Josephson array with an opposing second harmonic on the two-leg ladder: moment bootstrap

On the infinite two-leg ladder, each site has a phase θ and an integer charge n = −i∂/∂θ. A site has 2 leg bonds and 1 rung bond. With θ_ij = θ_i − θ_j,
H = ½ Σ n_i² − 0.2 Σ_leg cos θ_ij + 0.1 Σ_leg cos 2θ_ij − 0.05 Σ_rung cos θ_ij + 0.025 Σ_rung cos 2θ_ij.
Bound the ground-state energy per site, e.

Bounds and proved ranges are rounded outwards (lower ends down, upper ends up). Gaps come from the rounded bounds.

A first lower bound is an uncertainty relation. Let C + iS = 0.2 Σ_leg exp i(θ − θ_j) + 0.05 exp i(θ − θ_rung) around a site, so that C² + S² ≤ 0.2025. For A = n − i(3/4)S, A†A ≥ 0 reads n² ≥ ¾C − (9/16)S². Bounding each cos 2θ_ij by ±1, a site's energy is at least ½n² − ½C − 0.1125 ≥ (9/32)C² − (1/8)C − 2169/12800, so e ≥ −0.184.

Trial states give the upper bounds 0 from mean-field theory, which has n = 0; −0.01473 from a product of clusters of 4 sites; −0.00547, −0.01496, −0.01954 and −0.02025 from matrix-product states of bond dimension 2, 4, 8 and 12.

The bootstrap works with the moments of a large periodic lattice's ground state, which stays a ground state when averaged over the space group, complex conjugation, the global phase and (θ, n) → (−θ, −n). Let 1 be a neighbour of site 0 across a leg bond and 2 be a neighbour across a rung bond, with a prime for another such neighbour, and average over the choices. Products are Weyl-ordered. Then
e = ½⟨n²⟩ − 0.2⟨cos(θ₀ − θ₁)⟩ − 0.025⟨cos(θ₀ − θ₂)⟩ + 0.1⟨cos(2θ₀ − 2θ₁)⟩ + 0.0125⟨cos(2θ₀ − 2θ₂)⟩.
Minimizing this under constraints that the ground state obeys gives a lower bound. For any operators O, the matrix ⟨O†O′⟩ is positive (positivity), and ⟨[H, O]⟩ = 0 (stationarity). As no O can lower the energy, the matrix G(O, O′) = ½⟨O†[H, O′] + O′†[H, O]⟩ is positive too (stability). For example,
⟨[H, n₀ exp i(θ₀ − θ₁)]⟩ = −0.1 + 0.1⟨cos(θ₀ − θ₁)⟩ − 0.1⟨cos(θ₁ − θ₁′)⟩ − 0.025⟨cos(θ₁ − θ₂)⟩ − ⟨n₀n₁ cos(θ₀ − θ₁)⟩ + ⟨n₀² cos(θ₀ − θ₁)⟩ + 0.1⟨cos(2θ₀ − 2θ₁)⟩ − 0.1⟨cos(3θ₀ − 3θ₁)⟩ + 0.1⟨cos(θ₀ + θ₁ − 2θ₁′)⟩ + 0.025⟨cos(θ₀ + θ₁ − 2θ₂)⟩ + 0.1⟨cos(2θ₀ − θ₁ − θ₁′)⟩ + 0.025⟨cos(2θ₀ − θ₁ − θ₂)⟩ − 0.1⟨cos(3θ₀ − θ₁ − 2θ₁′)⟩ − 0.025⟨cos(3θ₀ − θ₁ − 2θ₂)⟩ = 0
⟨[H, n₀ exp i(θ₀ − θ₂)]⟩ = −0.025 + 0.025⟨cos(θ₀ − θ₂)⟩ − 0.2⟨cos(θ₁ − θ₂)⟩ − ⟨n₀n₂ cos(θ₀ − θ₂)⟩ + ⟨n₀² cos(θ₀ − θ₂)⟩ + 0.025⟨cos(2θ₀ − 2θ₂)⟩ − 0.025⟨cos(3θ₀ − 3θ₂)⟩ + 0.2⟨cos(θ₀ − 2θ₁ + θ₂)⟩ + 0.2⟨cos(2θ₀ − θ₁ − θ₂)⟩ − 0.2⟨cos(3θ₀ − 2θ₁ − θ₂)⟩ = 0
G(n, n) = 0.2⟨cos(θ₀ − θ₁)⟩ + 0.025⟨cos(θ₀ − θ₂)⟩ − 0.4⟨cos(2θ₀ − 2θ₁)⟩ − 0.05⟨cos(2θ₀ − 2θ₂)⟩
G(exp(iθ), exp(iθ)) = 1/2
G(n exp(iθ), n exp(iθ)) = 1/8 + (3/2)⟨n²⟩ + 0.2⟨cos(θ₀ − θ₁)⟩ + 0.025⟨cos(θ₀ − θ₂)⟩ − 0.4⟨cos(2θ₀ − 2θ₁)⟩ − 0.05⟨cos(2θ₀ − 2θ₂)⟩
G(exp(iθ), n exp(iθ)) = 1/4 + ⟨n²⟩

The first rung is positivity for the operators 1, n₀, and n_j and exp ±iθ_0j for the 3 neighbours j of site 0. Later rungs add stationarity and stability, which grow with the moments in use, and these groups of operators (not counting any that the first rung has):
phases (56 operators): exp iθ, exp 2iθ within seven steps
far (48 operators): n and exp iθ_ij on bonds with an end within three steps
two-step (14 operators): exp iθ_ik for two-step paths ijk that contain site 0
doubles (24 operators): exp 2iθ_ij on bonds at site 0, and exp ±i(θ_ji + θ_jk) for paths ijk that contain site 0
kicks (20 operators): exp iθ_i times 1, n_i, n_j or exp iθ_ij on the same bonds
currents (12 operators): n_i exp ±iθ_ij there
Each dual certificate is checked in interval arithmetic. Its residual is controlled by a priori bounds from ⟨n²⟩ ≤ 0.68, which holds because e is at most the energy of n = 0.

Each row keeps the earlier constraints. Where there was a choice, the first column shows the gap that each candidate would leave, and the best was taken. Gaps to −0.02025 are relative to the best trial state's gain over the state n = 0, which is 0.02025.
gap if added | added | moments | largest matrix | e ≥ | gap | seconds (other candidates excluded)
– | first rung | 13 | 11 | −0.14242 | 603% | 0.01
phases 603%, far 594%, two-step 579%, doubles 120%, kicks 90%, currents 100%, stationarity 603%, stability 603% | kicks | 40 | 20 | −0.03845 | 90% | 0.02
phases 73%, far 90%, two-step 82%, doubles 90%, currents 89%, stationarity 58%, stability 73% | stationarity | 40 | 20 | −0.03195 | 58% | 0.03
phases 45%, far 57%, two-step 48%, doubles 58%, currents 58%, stability 56% | phases | 124 | 44 | −0.02937 | 45% | 0.07
far 45%, two-step 44%, doubles 45%, currents 45%, stability 44% | two-step | 140 | 44 | −0.02922 | 44% | 0.07
far 42%, doubles 44%, currents 40%, stability 43% | currents | 151 | 44 | −0.02836 | 40% | 0.1
far 39%, doubles 28%, stability 36% | doubles | 231 | 61 | −0.02582 | 28% | 0.1
far 24%, stability 18% | stability | 795 | 61 | −0.02395 | 18% | 0.7
– | far | 1171 | 109 | −0.02363 | 17% | 3
The last rung has 108 stationarity equations. Its gap is 35% without doubles, 28% without currents, 24% without stability, 22% without two-step, 21% without stationarity, 18% without far and still 17% without kicks or without phases.

Some optimal moments of the first and last rungs follow. They are uncertified, and quantities at an optimum use their unrounded values. Extremizing a moment on the last rung, with the energy held below the best trial state's, proves a range for it. A dash marks a first-rung moment that isn't in e.
moment | first rung | last rung | proved range
⟨n²⟩ | 0.026 | 0.059 | 0.030 to 0.095
⟨cos(θ₀ − θ₁)⟩ | 0.26 | 0.24 | 0.16 to 0.30
⟨cos(θ₀ − θ₂)⟩ | 0.23 | 0.12 | −0.06 to 0.24
⟨n₀n₁⟩ | – | −0.025 | −0.043 to −0.012
⟨cos(2θ₀ − 2θ₁)⟩ | −0.864 | −0.018 | −0.041 to 0.010
At the last optimum, G(exp(iθ), n exp(iθ))² ≤ G(exp(iθ), exp(iθ)) G(n exp(iθ), n exp(iθ)) reads 0.309² ≤ 0.500 × 0.273. In all, −0.02363 ≤ e ≤ −0.02025. Fitted to the last rung's moments, the operator A ≈ n₀ − 0.21i Σ_leg sin θ_0j − 0.075i Σ_rung sin θ_0j + 0.064i Σ_leg sin 2θ_0j + 0.011i Σ_rung sin 2θ_0j has ⟨A†A⟩ = 0.00086 before rounding, against 0.059 for its first term alone, so its square is a nearly tight constraint.

With kicks, stationarity, phases, two-step and currents added, at other Josephson couplings:
factor | e ≥ | trial state's e | ⟨n²⟩
1/4 | −0.00169 | −0.00127 | 0.0014 to 0.0111
1/2 | −0.0068 | −0.0051 | 0.005 to 0.044
2 | −0.112 | −0.077 | 0.07 to 0.33
4 | −0.333 | −0.280 | 0.20 to 0.50